A stack of five layers of electrons

Fermions with the Coulomb interaction fill parallel planes, each with density 1/(πr_s²) and a neutralizing background in that plane, with no tunnelling. In Hartree units, we bound the ground-state energy per particle, ε, for d = 15, 50 and 80.

Layer | Height z | Charge | r_s | Flavours | Principal masses
1 | 0 | −1 | 50 | 6 | 1
2 | d | −1 | 60 | 2 | 5
3 | 2d | −1 | 50 | 4 | 1
4 | 4d | −1 | 40 | 2 | 0.5, 4.5
5 | 6d | −1 | 40 | 2 | 0.5

Bounds on ε are rounded outwards (lower ones down, upper ones up). Gaps and the trial's gain come from the printed numbers.

A layer with ν flavours has kinetic energy at least t = 1/(ν m r_s²), and its Fermi sea has the exchange energy −8/(3π√ν r_s), with m the masses' geometric mean and exchange reduced by the ellipse. From above, each layer is independently a sea, a polarized sea or a crystal (a polarized determinant of Gaussians on a triangular lattice). Let x be its share of the particles.

Layer | Share x | t | Exchange | Best state | Kinetic | Potential
1 | 144/838 | 0.0000667 | −0.00693 | crystal | 0.00131 | −0.02082
2 | 100/838 | 0.0000278 | −0.0100 | crystal | 0.000481 | −0.01804
3 | 144/838 | 0.000100 | −0.00849 | crystal | 0.00131 | −0.02082
4 | 225/838 | 0.000208 | −0.0139 | crystal | 0.00192 | −0.02569
5 | 225/838 | 0.000625 | −0.0150 | crystal | 0.00296 | −0.02532
So Σxt = 0.000256 and ε ≤ −0.0211.

From below (Onsager, Lieb–Narnhofer), smear each charge of layer i, and its background, over a ball of radius Rᵢ, and let zᵢⱼ be the layers' distances. By Newton's theorem that can only lower repulsion. The smeared energy is positive, once the self-energies 3x/(5R) are added. A sheet's potential is −2πn|z|, so unsmearing the backgrounds costs xᵢ⟨|zᵢⱼ + h − h′| − zᵢⱼ⟩/r_s,j² for each ordered pair of layers, h and h′ being heights in their balls. Within a layer that's 18xR/(35r_s²). For hollow shells 3/5 and 18/35 become 1/2 and 2/3.

d = 15 | 1 | 2 | 3 | 4 | 5
R | 38 | 35 | 34 | 33 | 36
R/r_s | 0.76 | 0.58 | 0.68 | 0.83 | 0.90
self-energy | 0.002713 | 0.002046 | 0.003032 | 0.004882 | 0.004475
own background | 0.001343 | 0.000597 | 0.001202 | 0.002848 | 0.003107
The overlap 1–2 (38 + 35 > 15) costs 0.000704, 2–3 (35 + 34 > 15) costs 0.000623, 4–5 (33 + 36 > 30) costs 0.000525, 3–4 (34 + 33 > 30) costs 0.000293 and 1–3 (38 + 34 > 30) costs 0.000259. The remaining overlaps 1–4, 2–4 and 3–5 together cost 0.000022. So ε ≥ 0.000256 − 0.017148 − 0.009097 − 0.002426, which certifies −0.0285.

d = 50 | 1 | 2 | 3 | 4 | 5
R | 50 | 49 | 50 | 43 | 43
R/r_s | 1.0 | 0.82 | 1.0 | 1.1 | 1.1
self-energy | 0.002062 | 0.001461 | 0.002062 | 0.003746 | 0.003746
own background | 0.001767 | 0.000835 | 0.001767 | 0.003711 | 0.003711
The overlap 1–2 (50 + 49 > 50) costs 0.000117 and 2–3 (49 + 50 > 50) costs 0.000117. So ε ≥ 0.000256 − 0.013077 − 0.011791 − 0.000234, which certifies −0.0249.

d = 80 | 1 | 2 | 3 | 4 | 5
R | 53 | 60 | 53 | 43 | 43
R/r_s | 1.1 | 1.0 | 1.1 | 1.1 | 1.1
self-energy | 0.001945 | 0.001193 | 0.001945 | 0.003746 | 0.003746
own background | 0.001874 | 0.001023 | 0.001874 | 0.003711 | 0.003711
The overlap 1–2 (53 + 60 > 80) costs 0.000011 and 2–3 (60 + 53 > 80) costs 0.000011. So ε ≥ 0.000256 − 0.012575 − 0.012193 − 0.000022, which certifies −0.0246.

ε ≥ | d = 15 | d = 50 | d = 80
equal shells | −0.0298 (R = 28) | −0.0260 (R = 37) | −0.0258 (R = 38)
unequal shells | −0.0298 | −0.0259 | −0.0255
unequal balls | −0.0285 | −0.0249 | −0.0246
best gap/0.0214, the trial's gain over Σxt | 35% | 18% | 16%